Extinction rate of a population with threshold infection, pair annihilation and pair reproduction

Each site of an infinite chain is empty (0) or holds a particle (1). Strings of adjacent sites change as follows:
1 → 0 at rate 1
100 → 110, 001 → 011 and 101 → 111 at rate 1 each
11 → 00 at rate 1
110 → 111 and 011 → 111 at rate 0.5 each
Bound the gap α above the empty state: the supremum of the rates at which the mean particle number decays exponentially from every finite start.

Bounds are rounded outwards (lower ones down, upper ones up). The percentage width comes from the printed bounds.

Let [w] count the occurrences of a pattern w, with * for any site, and let a prime denote the expected rate of change. Empty sites can be eliminated, as in [10] = [1] − [11]. Then
[1]′ = [1] − 3[11] − [1*1]
[11]′ = 2[1] − 4[11] − 3[111] + 0.5[1*11] + 0.5[11*1] − [1111]
[1*1]′ = 3[11] − 2[1*1] − 5[111] + 2[1**1] − 3[1*11] − 3[11*1] + 2[1111] + 0.5[1**11] − 0.5[1*111] + 0.5[11**1] − 0.5[111*1]
[111]′ = 3[11] + [1*1] − 9[111] + 0.5[1*11] + 0.5[11*1] − 3[1111] + [11*11] − [11111]

Lower bounds. These equations need not close. It is enough to find a combination F, at least a multiple of the particle number, with F′ ≤ −γF in every finite configuration; then α ≥ γ.
- F = [1] has F′ = [1] − 3[11] − [1*1]. On the configurations 1, 11, 101, 111, 1001, 1011, 1101, 1111, −F′/F is −1.00, 0.50, −0.50, 1.33, −1.00, 0.33, 0.33, 1.75. In general −F′ + F = 3[11] + [101] + [111] ≥ 0, which does not show decay.
- F = 12[1] − 7[11] = 5[1] + 7[01] has F′ = −2[1] − 8[11] − 12[1*1] + 21[111] − 3.5[1*11] − 3.5[11*1] + 7[1111]. On the configurations 1, 11, 101, 111, 1001, 1011, 1101, 1111, −F′/F is 0.17, 0.71, 0.67, 0.59, 0.17, 1.02, 1.02, 0.52. In general −F′ − 0.16F = 0.08[1] + 0.12[11] + 9[011] + 12[101] + 3.5[1011] + 3.5[1101] ≥ 0, so α ≥ 0.16.
- F = 30[1] − 22[11] − 7[1*1] + 11[111] = 12[1] + 7[01] + 7[001] + 4[010] has F′ = −14[1] + 10[11] − 5[1*1] + 2[111] − 14[1**1] + 15.5[1*11] + 15.5[11*1] − 25[1111] − 3.5[1**11] + 3.5[1*111] − 3.5[11**1] + 11[11*11] + 3.5[111*1] − 11[11111]. On the configurations 1, 11, 101, 111, 1001, 1011, 1101, 1111, −F′/F is 0.47, 0.47, 0.62, 0.50, 0.70, 0.58, 0.58, 0.65. In general −F′ − 0.46F = 0.2[1] + 0.12[11] + 1.22[101] + 1.16[111] + 1.5[0101] + 14[1001] + 5.5[1010] + 8[1111] + 4[01011] + 3.5[10011] + 3.5[11001] ≥ 0, so α ≥ 0.46.

Upper bounds. Ending the process once its particles span more than 3 sites only speeds the decay. The shapes 1, 11, 101, 111 then have the generator G = [[−3,2,0,0], [2,−6,0,3], [2,0,−5,1], [2,2,1,−8]]. The vector f = (32, 27, 23, 21) has −Gf = (42, 35, 30, 27) ≤ 1.32f, so α ≤ 1.32. Widths 2, 4, 6, 9, 12 with f optimized give 2.00, 0.986, 0.715, 0.597, 0.566 (the last in 4 s).

An F with F′ ≥ −γF likewise gives α ≤ γ. Linear programs over the patterns up to each length, verified in integers, give:
length | α ≥ | α ≤ | seconds
1 | fails (≈ −1.0) | 3.00 | 0.1
2 | 0.171 | 1.54 | 0.2
3 | 0.483 | 0.951 | 0.2
4 | 0.534 | 0.740 | 0.2
5 | 0.548 | 0.655 | 0.3
6 | 0.552 | 0.614 | 0.7
8 | 0.553 | 0.577 | 11

So 0.553 ≤ α ≤ 0.566, a width of 2.3% of the upper bound. Of the lengths tried, 2 is the first to prove exponential extinction.